Ground state of 9 particles with the Coulomb repulsion 1/r in an annulus

9 identical classical particles are confined to the flat annulus 0.5 ≤ ρ ≤ 1. Each of the 36 pairs adds v = 1/r, with r the straight-line distance. Enclose the lowest energy E₀ over all configurations.

Bounds are rounded outwards (lower ones down, upper ones up). Gaps come from the printed bounds.

The tangent in r² at r = 1.5 gives v ≥ 1 − 0.14815r² (rounded outwards). All points lie in a ball of squared radius 1, so Σ_pairs r² ≤ 81, and E₀ ≥ 23.99. A regular 9-gon at ρ = 1 has the distances 0.684, 1.286, 1.732, 1.97. Unrounded, they give v = 1.461902, 0.7778619, 0.5773503, 0.5077133, so E₀ ≤ 29.92345.

The best of 600 numerical descents (9 mirror lines), with its particles grouped by ρ, and with distances and energies from the unrounded positions:
particles | ρ | azimuths φ (°) | nearest r | Σv within
9 | 1 | 0 40 80 120 160 200 240 280 320 | 0.684 | 29.92345
The total, verified and rounded up, gives E₀ ≤ 29.92345.

Let K(x, x′) = Σ_m K_m(ρ, ρ′) cos m(φ − φ′). If each K_m is a positive semidefinite form in a few functions of ρ, then Σ_ij K, with i = j included, is a sum of squares. Subtracting it and sharing the one-body terms among the pairs gives E₀ ≥ 36 min [v − 2K(x, x′) + W(x) + W(x′)] with W = −K(x, x)/8. With functions adapted to the trial configuration above, a semidefinite program picks K at sampled positions, and the minimum is then bounded rigorously on small cells that cover all positions. Its dual, the relaxed optimum, is a pair distribution that no configuration need have. The table gives its (uncertified) particle count and mean ρ. Gaps are relative to 9a|v′(a)| = 13.2, with a = 0.684 the median nearest distance.
functions for m = 0, 1, … | relaxed optimum | lower bound | gap | seconds
2 1 1 | 9 at 1 | 26.85 | 23% | 6.3
3 2 1 1 1 | 9 at 1 | 29.232 | 5.2% | 4.8
4 2 2 2 2 1 1 1 | 9 at 1 | 29.92269 | 0.0058% | 6.4

A harmonic costs nothing on a thin ring where its own sum vanishes. On the trial's largest row, the unrounded angles give Σ_ij cos m(φ − φ′) = 0 for m = 1 to 7. Most of the best kernel's gap of 0.00076 is lost in passing from sampled positions to whole cells.

In all, 29.92269 ≤ E₀ ≤ 29.92345, a gap of 0.0058% against the tangent's 45%.